Power iteration with two-sided bounds for the spin-1/2 XXZ model on a triangle with three tails

The bonds ⟨ij⟩ are 1–2, 1–3, 1–4, 2–3, 2–5, 3–6. H = Σ J [Δ SᵢᶻSⱼᶻ − SᵢˣSⱼˣ − SᵢʸSⱼʸ], in the sector whose total Sᶻ is N below its maximum. Enclose the lowest eigenvalue E₀ for
  (a) N = 2; J = 4; Δ = 2
  (b) N = 2; J = 4; Δ = 0
  (c) N = 2; J = 4; Δ = −1/2
  (d) N = 2; J = 4; Δ = −2

Bounds are rounded outwards (lower ones down, upper ones up). Percentages come from the rounded numbers as printed.

(a) No off-diagonal element is positive, so by Perron–Frobenius some ground state is nonnegative and has every symmetry. Up to the site permutations (1 2 3)(4 5 6) and (1 2)(4 5), the amplitudes (with their weights) are ψ₁ on ↓↓↑↑↑↑ (3), ψ₂ on ↓↑↑↓↑↑ (3), ψ₃ on ↓↑↑↑↓↑ (6), ψ₄ on ↑↑↑↓↓↑ (3). The weight w counts the configurations that share an amplitude. H is symmetric for the squared norm Σ wψ², and ⟨H⟩ = Σ wψ(Hψ)/Σ wψ². On the amplitudes, H acts as
  (Hψ)₁ = −8ψ₁ − 4ψ₃
  (Hψ)₂ = 4ψ₂ − 4ψ₃
  (Hψ)₃ = −2ψ₁ − 2ψ₂ − 6ψ₃ − 2ψ₄
  (Hψ)₄ = −4ψ₃ + 4ψ₄

For any positive ψ, E₀ lies between the least and the greatest ratio Hψ/ψ (Collatz–Wielandt), taken entry by entry. A well-chosen constant minus H amplifies the ground state. Apply 2 − H repeatedly, removing common factors. Each row gives valid bounds, rounded outwards, with the first entry that sets each, and the best are kept:
ψ | Hψ | least ratio | greatest ratio
(1, 1, 1, 1) | (−12, 0, −12, 0) | −12.0000 (ψ₁) | 0.0000 (ψ₂)
(7, 1, 7, 1) | (−84, −24, −60, −24) | −24.0000 (ψ₂) | −8.5714 (ψ₃)
(49, 13, 37, 13) | (−540, −96, −372, −96) | −11.0205 (ψ₁) | −7.3846 (ψ₂)
(319, 61, 223, 61) | (−3444, −648, −2220, −648) | −10.7963 (ψ₁) | −9.9551 (ψ₃)
The last ψ has ⟨H⟩ = −6503436/625983 ≤ −10.3891.

Hence −10.7963 ≤ E₀ ≤ −10.3891, a gap of 6.4% of the trial energy's depth below the best unsymmetrized configuration (at −4). Numerically (uncertified) E₀ ≈ −10.4181, so the lower bound has 93% of the slack.

(b) Now
  (Hψ)₁ = −4ψ₁ − 4ψ₃
  (Hψ)₂ = −4ψ₃
  (Hψ)₃ = −2ψ₁ − 2ψ₂ − 2ψ₃ − 2ψ₄
  (Hψ)₄ = −4ψ₃

Apply 1 − H repeatedly:
ψ | Hψ | least ratio | greatest ratio
(1, 1, 1, 1) | (−8, −4, −8, −4) | −8.0000 (ψ₁) | −4.0000 (ψ₂)
(9, 5, 9, 5) | (−72, −36, −56, −36) | −8.0000 (ψ₁) | −6.2222 (ψ₃)
(81, 41, 65, 41) | (−584, −260, −456, −260) | −7.2099 (ψ₁) | −6.3414 (ψ₂)
(665, 301, 521, 301) | (−4744, −2084, −3576, −2084) | −7.1339 (ψ₁) | −6.8637 (ψ₃)
The last ψ has ⟨H⟩ = −24406560/3498927 ≤ −6.9754.

Hence −7.1339 ≤ E₀ ≤ −6.9754, a gap of 2.3% of the trial energy's depth below the best unsymmetrized configuration (at 0). Numerically E₀ ≈ −6.9786, so the lower bound has 98% of the slack.

(c) Now
  (Hψ)₁ = −3ψ₁ − 4ψ₃
  (Hψ)₂ = −ψ₂ − 4ψ₃
  (Hψ)₃ = −2ψ₁ − 2ψ₂ − ψ₃ − 2ψ₄
  (Hψ)₄ = −4ψ₃ − ψ₄

Apply 1 − H repeatedly:
ψ | Hψ | least ratio | greatest ratio
(1, 1, 1, 1) | (−7, −5, −7, −5) | −7.0000 (ψ₁) | −5.0000 (ψ₂)
(4, 3, 4, 3) | (−28, −19, −24, −19) | −7.0000 (ψ₁) | −6.0000 (ψ₃)
(16, 11, 14, 11) | (−104, −67, −90, −67) | −6.5000 (ψ₁) | −6.0909 (ψ₂)
(60, 39, 52, 39) | (−388, −247, −328, −247) | −6.4667 (ψ₁) | −6.3076 (ψ₃)
(224, 143, 190, 143) | (−1432, −903, −1210, −903) | −6.3929 (ψ₁) | −6.3146 (ψ₂)
The last ψ has ⟨H⟩ = −3116478/489822 ≤ −6.3624.

Hence −6.3929 ≤ E₀ ≤ −6.3624, a gap of 0.57% of the trial energy's depth below the best unsymmetrized configuration (at −1). Numerically E₀ ≈ −6.3627, so the lower bound has over 99% of the slack.

(d) Now
  (Hψ)₁ = −4ψ₃
  (Hψ)₂ = −4ψ₂ − 4ψ₃
  (Hψ)₃ = −2ψ₁ − 2ψ₂ + 2ψ₃ − 2ψ₄
  (Hψ)₄ = −4ψ₃ − 4ψ₄

Apply 3 − H repeatedly:
ψ | Hψ | least ratio | greatest ratio
(1, 1, 1, 1) | (−4, −8, −4, −8) | −8.0000 (ψ₂) | −4.0000 (ψ₁)
(7, 11, 7, 11) | (−28, −72, −44, −72) | −6.5455 (ψ₂) | −4.0000 (ψ₁)
(49, 105, 65, 105) | (−260, −680, −388, −680) | −6.4762 (ψ₂) | −5.3061 (ψ₁)
(407, 995, 583, 995) | (−2332, −6312, −3628, −6312) | −6.3438 (ψ₂) | −5.7297 (ψ₁)
The last ψ has ⟨H⟩ = −53220756/8476431 ≤ −6.2786.

Hence −6.3438 ≤ E₀ ≤ −6.2786, a gap of 2.9% of the trial energy's depth below the best unsymmetrized configuration (at −4). Numerically E₀ ≈ −6.2827, so the lower bound has 94% of the slack.